Particular solutions in a convex hexagon

The vertices are A(0, 0), B(5, 0), C(6, 1), D(5, 4), E(3, 5) and F(0, 4), anticlockwise. Enclose the lowest eigenvalues of the continuum −∇² with hard walls.

Bounds are rounded outwards (lower ones down, upper ones up), and the relative error ε is rounded up.

In polar coordinates about a corner, with θ = 0 on the next side and continuous across the polygon, write [ν] = J_ν(0.89r) sin νθ. If ν is a multiple of 180°/angle, this vanishes on both adjacent sides. The sum u of the terms below solves −∇²u = 0.89²u exactly, and is fitted to be small on the walls. Every fit starts from an accurate finite-element estimate of the level.

corner | angle | terms | r, θ at (2.5, 2.5) | value there
A | 90° | −5.39[2] − 0.98[4] | 3.536, 45.0° | −2.6158
B | 135° | 0.3[4/3] − 5.98[8/3] − 1.87[4] | 3.536, 90.0° | 2.1815
C | 116.57° | 0.32[1.544] − 6.66[3.088] + 5.74[4.633] | 3.808, 48.4° | −1.4972
D | 135° | 1.37[4/3] − 0.08[8/3] + 5.45[4] | 2.915, 57.5° | 0.3355
E | 135° | 1.91[4/3] + 1.01[8/3] + 3[4] | 2.550, 60.3° | 0.9614
F | 108.43° | 2.9[1.660] − 3.6[3.320] | 2.915, 59.0° | 1.6401

side | u at its midpoint, corner by corner | proved bound on its size along the side
AB | 2.670 − 0.564 − 1.136 − 0.989 = −0.019 | 0.026
BC | −0.2082 + 0.6942 + 0.1878 − 0.6622 = 0.0116 | 0.013
CD | −0.0651 − 1.4037 + 0.4569 + 1.0178 = 0.0059 | 0.0077
DE | 0.4851 − 0.7334 − 0.8493 + 1.1032 = 0.0056 | 0.0091
EF | −0.6896 + 1.3470 − 1.6603 + 1.0048 = 0.0019 | 0.0062
FA | 0.9956 − 1.6249 − 0.7193 + 1.3539 = 0.0053 | 0.015

On the disc of radius 2.2 about (2.5, 2.5), the angular mean of u is 1.006 J₀(0.89r), whose square integrates to 1.006²π×2.2²(J₀² + J₁²), with J₀ = 0.248 and J₁ = 0.579 at the rim. So ‖u‖ ≥ 2.47. Then ε = (wall maximum)√area/‖u‖ ≤ 0.026√24.5/2.47 ≤ 0.053, and Moler–Payne puts a level between 0.89²/(1 ± ε), in [0.752, 0.837]. It is λ₁, since finite elements prove λ₂ ≥ 1.78. Longer sums, with the wavenumber refitted, give:

terms | relative error ε | lower | upper | time
24 | 0.00029 | 0.79344 | 0.79391 | 0.1 s
32 | 1.4×10⁻⁵ | 0.793664 | 0.793687 | 0.2 s
40 | 1.5×10⁻⁶ | 0.7936742 | 0.7936767 | 0.2 s
48 | 2.5×10⁻⁷ | 0.79367525 | 0.79367566 | 0.2 s

With one corner left out and all 40 terms placed at the others, ε is 0.013 without E (ν = 4/3), 0.012 without D (ν = 4/3), 0.0073 without B (ν = 4/3), 0.0039 without F (ν = 1.660), 0.0031 without C (ν = 1.544) and 8.5×10⁻⁶ without A (ν = 2).

Higher levels are enclosed in the same way, and numbered by finite-element bounds on their neighbours.

level | the one before ≤ | the next ≥ | ε, 48 terms | enclosure
2 | 0.794 | 2.15 | 7.6×10⁻⁷ | 1.7991178 to 1.7991206
3 | 1.80 | 3.20 | 8.1×10⁻⁷ | 2.1719118 to 2.1719154
4 | 2.18 | 3.45 | 4.9×10⁻⁶ | 3.247947 to 3.247980